Bounds on the barrier to linearity of triplet AlH₂⁻

AlH₂⁻ lies in the yz plane, with z pointing from Al along the bisector of its two equal bonds. The geometries, and the symmetries whose lowest states are wanted, are (each labelled in its own group):
∠HAlH | Al–H | state | configuration
118° | 1.63 Å | ³B₁ in C₂v | 4a₁² 2b₂² 5a₁¹ 2b₁¹
160° | 1.61 Å | ³B₁ in C₂v | 4a₁² 2b₂² 5a₁¹ 2b₁¹
180° | 1.58 Å | ³B₂g in D₂h | 3ag² 2b₂u² 2b₁u¹ 2b₃u¹

At each geometry Ĥ is the Coulomb Hamiltonian of 6 electrons (10 more are frozen) in 6 orbitals: the highest occupied orbitals of restricted Hartree–Fock in aug-cc-pVDZ, and the virtual combinations that complete the STO-3G space by largest overlap. Its rounded integrals define a finite-basis problem, not the continuum one. Bound the energy differences, in mEh, from k Lanczos steps on each Hartree–Fock (HF) determinant. Bounds are rounded outwards. Widths are taken from the printed bounds; other table entries, intermediate steps and diagnostics use unrounded values.

As exceptions, Ritz differences, bounds on differences and percentages based on them come from bounds that are already rounded. The percentage after “at least” is rounded down.

Count each spectrum from its own HF energy (−243.028 Eh at 118°), so that the first Lanczos element is a₁ = 0. Later diagonal elements are a_k, and off-diagonal ones b_k. β is the second level rounded down, proved by an untimed Cholesky factorization of the whole matrix with its lowest state lifted. Percentages are the largest uncertified weights of excitations.
∠HAlH | HF energy | states | second level | β | largest part of b₁² | b₁ | a₂ | b₂
118° | 0 | 51 | 84% 4a₁ → 5a₁ | 279 | 28% 4a₁ 2b₂ → 6a₁ 3b₂ | 148.97 | 1186.83 | 276.27
160° | 24.0819 | 51 | 82% 5a₁ → 6a₁ | 223 | 32% 4a₁ 2b₂ → 6a₁ 3b₂ | 154.89 | 1156.51 | 340.20
180° | 44.98786 | 27 | 89% 3ag → 4ag | 396 | 38% 3ag 2b₂u → 4ag 3b₂u | 173.43 | 1087.18 | 380.50

The lowest Ritz value U is an upper bound, and Temple's U − σ²/(β − U) a lower one. Lehmann's, the best from the same moments, is the lowest level after adding the diagonal element that makes β an eigenvalue. Take k = 2. At 118°, U = 1186.83/2 − √(1186.83²/4 + 148.97²) ≈ −18.41, with the residual σ = 276.27×18.41/√(148.97² + 18.41²) = 33.88, so Temple gives −18.41 − 33.88²/297.41 ≈ −22.3. Lehmann's extra element is 279 + 276.27²/(1186.83 − 279 + 148.97²/279) = 356.3, which gives −22.1. At 180°, U = 1087.18/2 − √(1087.18²/4 + 173.43²) ≈ −27.00, with the residual σ = 380.50×27.00/√(173.43² + 27.00²) = 58.53, so Temple gives −27.00 − 58.53²/423.00 ≈ −35.1. Lehmann's extra element is 396 + 380.50²/(1087.18 − 396 + 173.43²/396) = 584.7, which gives −34.0.

To enclose the difference between 180° and 118° (uncertified, 33.88), start from that of the HF energies, add a bound on the first one's correlation energy, and subtract the opposite bound on the second's. The correlation energies shown use Lehmann's bound:
k | ms | correlation, 118° | correlation, 180° | Ritz difference (no bound) | Temple | Lehmann | width/difference
1 | 0.3 | [−79.6, 0] | [−76.0, 0] | 45.0 | [−31.1, 124.6] | [−31.1, 124.6] | 4.6
2 | 0.4 | [−22.1, −18.4] | [−34.0, −26.9] | 36.5 | [28.2, 40.4] | [29.3, 40.2] | 0.32
3 | 0.6 | [−19.79, −19.16] | [−30.9, −29.5] | 34.65 | [32.54, 35.45] | [33.24, 35.28] | 0.060
4 | 0.7 | [−19.45, −19.34] | [−30.56, −30.23] | 34.10 | [33.48, 34.25] | [33.76, 34.21] | 0.013
6 | 1 | [−19.394, −19.387] | [−30.498, −30.493] | 33.88 | [33.875, 33.894] | [33.876, 33.889] | 0.00038

Against the uncertified −19.392 and −30.496, the printed upper bounds at k = 4 are off by 0.052 and 0.266, which cancel to 0.214 in their difference. In the enclosure they add, along with Lehmann's 0.058 and 0.064, to 0.44 before its own rounding. The first row to prove that 180° lies above 118° is k = 2. Correlation within this space lowers the difference by at least 24%.

∠HAlH | largest weights (uncertified) | correlation, k = 6 | above 118° | kJ/mol | CCSD(T), kJ/mol
118° | 98% ROHF | [−19.394, −19.387] | 0 | 0 | 0
160° | 98% ROHF | [−22.140, −22.123] | [21.328, 21.353] | [55.99, 56.07] | 51.7
180° | 97% ROHF | [−30.498, −30.493] | [33.876, 33.889] | [88.94, 88.98] | 83.4

No other symmetry of the same spin in this space falls below these bounds. So in this model any path from 118° through the 180° geometry climbs at least 88.94 kJ/mol; other paths are not bounded. The last column, uncertified, correlates the valence electrons in all of aug-cc-pVDZ. It puts 180° 6.2% below the middle of its interval, an effect of the small space that the bounds do not cover.